Ising model on the three-layer fcc(100) film: how to share the energy among clusters

The infinite three-layer fcc(100) film consists of the integer points (x, y, z) with x + y + z even and z = 0, 2 (type A) or 1 (type B), with metric R² = x² + y² + z². Each site has a spin σ = ±1, and H = Σ J σᵢσⱼ − Σ h σᵢ, counting each pair once, with couplings labelled by symmetry class.

class | R² | example | pairs per site
1 | 2 | (0,0,0) to (1,0,1), A–B | 8/3
1′ | 2 | (0,0,0) to (1,1,0), A–A | 4/3
1″ | 2 | (1,0,1) to (0,1,1), B–B | 2/3
2 | 4 | (0,0,0) to (2,0,0), A–A, Δz = 0 | 4/3

Bound the ground-state energy per site, E₀, for (J₁, J₁′, J₁″, J₂, h) = (4, 4, 1, 2, 2), (3, 2, 2, 3, 6) and (6, 2, 3, 4, 8).

With spatial averages M = ⟨σ⟩ and C = ⟨σᵢσⱼ⟩, the energy per site is E = (8/3)J₁C₁ + (4/3)J₁′C₁′ + (2/3)J₁″C₁″ + (4/3)J₂C₂ − (2/3)hM_A − (1/3)hM_B. If a cluster's energy ε averages to E over its symmetry images, then E₀ ≥ min ε. Equal shares divide each coefficient by the number of such terms in the cluster. Optimized shares, from a linear program, move weight between terms that are congruent under the lattice's symmetries. Consistent marginals also allow differences of congruent products that are not in H, which average to zero too. Every bound is checked exactly on all states. The clusters need not be nested, and a site's letter also stands for its value.

sites | cluster | terms in M_A, M_B, C₁, C₁′, C₁″, C₂ | states up to symmetry
9 | a (0,0,0), b (2,0,0), c (1,1,0), d (0,2,0), e (2,2,0), f (1,0,1), g (0,1,1), k (2,1,1), l (1,2,1) | 5, 4, 12, 4, 4, 4 | 102
10 | a (0,0,0), b (2,0,0), c (1,1,0), d (0,2,0), e (2,2,0), f (1,0,1), g (0,1,1), k (2,1,1), l (1,2,1), m (1,1,2) | 6, 4, 16, 4, 4, 4 | 204
14 | a (0,0,0), b (2,0,0), c (1,1,0), d (0,2,0), e (2,2,0), f (1,0,1), g (0,1,1), k (2,1,1), l (1,2,1), m (0,0,2), o (2,0,2), p (1,1,2), r (0,2,2), s (2,2,2) | 10, 4, 24, 8, 4, 8 | 1326

For (4, 4, 1, 2, 2), take σ = −1 only where 2x + y ≡ 0, 1 mod 4 (12-site cell). Its moments (M_A, M_B, C₁, C₁′, C₁″, C₂) are (0, 0, −1/2, 0, 0, 0), so E₀ ≤ −16/3. The table gives a lowest state of each cluster under equal shares, and its lower bounds. Gaps, in brackets, are relative to the ordering energy (a uniformly random configuration’s energy minus this one’s), 16/3.

sites | lowest state | equal | optimized | marginals
9 | ++−+−−−++ | −292/45 (22%) | −164/27 (14%) | −6 (13%)
10 | ++−++−−−−+ | −68/9 (42%) | −164/27 (14%) | −6 (13%)
14 | ++−+−−−++++−+− | −292/45 (22%) | −164/27 (14%) | −6 (13%)

So −6 ≤ E₀ ≤ −16/3. On 9 sites equal shares pick ++−+−−−++, which, averaged over the cluster's symmetries, gives ⟨c⟩ = −1 but ⟨a⟩ = 1/2, although these are congruent. On 9 sites optimized shares still allow ++−+−−−++ (2/9), +−+−−−−++ (4/9) and +−−−+++++ (1/3), which give ⟨cfg⟩ = −1/3 but ⟨afg⟩ = 1/9.

For (3, 2, 2, 3, 6), take σ = −1 only at (0,0,0), (1,3,0), (0,1,1), (0,3,1), (0,0,2), (1,1,2), with periods (2,2,0), (2,−2,0) (12-site cell). Its moments are (0, 0, 0, 0, −1, −1), so E₀ ≤ −16/3. Gaps, in brackets, are relative to the ordering energy, 16/3.

sites | lowest state | equal | optimized | marginals
9 | +−−−+++++ | −98/15 (23%) | −122/21 (8.9%) | −38/7 (1.8%)
10 | +−−−+++++− | −22/3 (38%) | −122/21 (8.9%) | −38/7 (1.8%)
14 | +−−−++++++−−−+ | −98/15 (23%) | −122/21 (8.9%) | −38/7 (1.8%)

So −38/7 ≤ E₀ ≤ −16/3. On 9 sites equal shares pick +−−−+++++, which gives ⟨cf⟩ = −1 but ⟨af⟩ = 0.

For (6, 2, 3, 4, 8), take σ = +1 on type A and σ = −1 on type B. Its moments are (1, −1, −1, 1, 1, 1), so E₀ ≤ −26/3. Gaps, in brackets, are relative to the ordering energy, 26/3. Consistent marginals gain nothing over optimized shares on these clusters.

sites | lowest state | equal | optimized
9 | +−−−+++++ | −154/15 (18%) | −26/3
10 | +−−−+++++− | −110/9 (41%) | −26/3
14 | +−−−++++++−−−+ | −154/15 (18%) | −26/3

So E₀ = −26/3.

The linear programs for the two largest clusters took 0.08 s on 10 sites and 0.4 s on 14 sites.